Extended Bose–Hubbard model on the simple cubic lattice at filling 1/2

Each site of the infinite simple cubic lattice holds any number of bosons, n = b†b. A site has 6 neighbours.
H = −Σ_⟨ij⟩ K_ij + 12 Σ_⟨ij⟩ n_i n_j + Σ u_i, with K_ij = b_i†b_j + h.c. and u = 30n(n − 1).
Bound e, the lowest energy per site at mean density ⟨n⟩ = 1/2.

Bounds and percentage ranges are rounded outwards (lower ends down, upper ends up). Gaps and other percentages come from the printed numbers.

Anderson's bound writes H as a sum of overlapping cluster Hamiltonians h, each at least its lowest level. Single bonds need no chemical potential here. Each h conserves N = Σ n, so small N can be diagonalized (levels at or near the minimum are rounded down, to certified floors). For the tail of large N, h is bounded by a sum of one-site floors, since ±K_ij ≤ n_i + n_j, and n_i n_j ≥ 0.
A bond has h = −K₁₂ + 12n₁n₂ + (1/6)(u₁ + u₂). On |1, 1⟩, |2, 0⟩ (symmetrized) it is [12, −2; −2, 10]. For N = 0…2 the lowest levels are 0, −1.0001, 8.764. For whole n the floor is 5n² − 6n ≥ 9n − 10 on each end, so h ≥ 9N − 20, which is at least 7 from N = 3 on. So e ≥ 3 × (−1.0001) ≥ −3.001.

For the star of bonds around a site, let h be 0.5u − 17.61n at the centre, plus the mean of 0.5u − 17.61n − 3K + 36n n_centre over its 6 neighbours. For N = 0…4 the lowest levels are 0, −17.7116, −15.151, −12.682, −12.565, and none is below −17.7113 from there to N = 15. For whole n the floor is 15n² − 35.61n ≥ 8n − 28.61 on the centre and 2.5n² − 5.935n ≥ 8n − 19.305 on each of 6 tips, so h ≥ 8N − 144.44, which is at least −16.44 from N = 16 on. The stars add up to H with u replaced by u − 35.22n, so e ≥ 17.61 − 17.7116 ≥ −0.102.

Trial states bound e from above. The best Gutzwiller product of one-site states that was found has n = 0 on 1 of 2 sites, and n = 1 on 1 of 2 sites. On-site energy 0, neighbours' interaction 0 and hopping 0 give, allowing 0.001 for rounding errors, e ≤ 0.001. Products of clusters of 2 sites, holding 1/6 of the bonds, give −0.008. Those of 4 sites, holding 1/3 of the bonds, give −0.016.

In the table, a cluster's bonds first have equal weights within a class, each with its share of its ends. Then each u, n, K_ij and n_i n_j gets its own weight. The chemical potential is optimized for every entry. Sectors up to the listed N are certified one by one, on symmetric states, which hold the lowest level by Perron–Frobenius. A double star is a bond and every bond that touches it. An asterisk means that the tail's floor is reached, so a higher N could do better. Gaps from the reweighted bounds to −0.016 are relative to T = 0.0334, the size of the hopping energy in the cluster product.
clusters | sites | N ≤ | states in the largest sector | e ≥ (equal) | e ≥ (reweighted) | gap | seconds
bonds | 2 | 24 | 13 | −3.001 | −3.001 | 8937% | 0.1
4-rings | 4 | 6 | 16 | −0.490 | −0.490 | 1419% | 0.07
two 4-rings on one bond | 6, 6 | 11 | 1120 | −0.225 | −0.154 | 413% | 3
stars | 7 | 15 | 498 | −0.102 | −0.102 | 257% | 1
double stars | 12 | 20 | 75098 | −0.126* | −0.058* | 126% | 130

For the double stars, leaving the weights of n, of u or of the bonds unoptimized gives −0.088, −0.058 or −0.098. With all weights free, also making equivalent sites agree on every P(n) up to n = 4 adds nothing visible. Thus −0.058 ≤ e ≤ −0.016, and the Gutzwiller bound is too high by 50% to 177% of T.

With the hopping scaled by s, using reweighted stars (the Gutzwiller bound stays at 0.001):
s | e ≥
1/4 | −0.007
1/2 | −0.026
3/4 | −0.057
5/4 | −0.159
3/2 | −0.231
2 | −0.418
As e is concave in s, the true hopping energy at s = 1 is at least (−0.418 + 0.016)/1 = −0.402 and at most (−0.016 + 0.007)/0.75 = −0.012.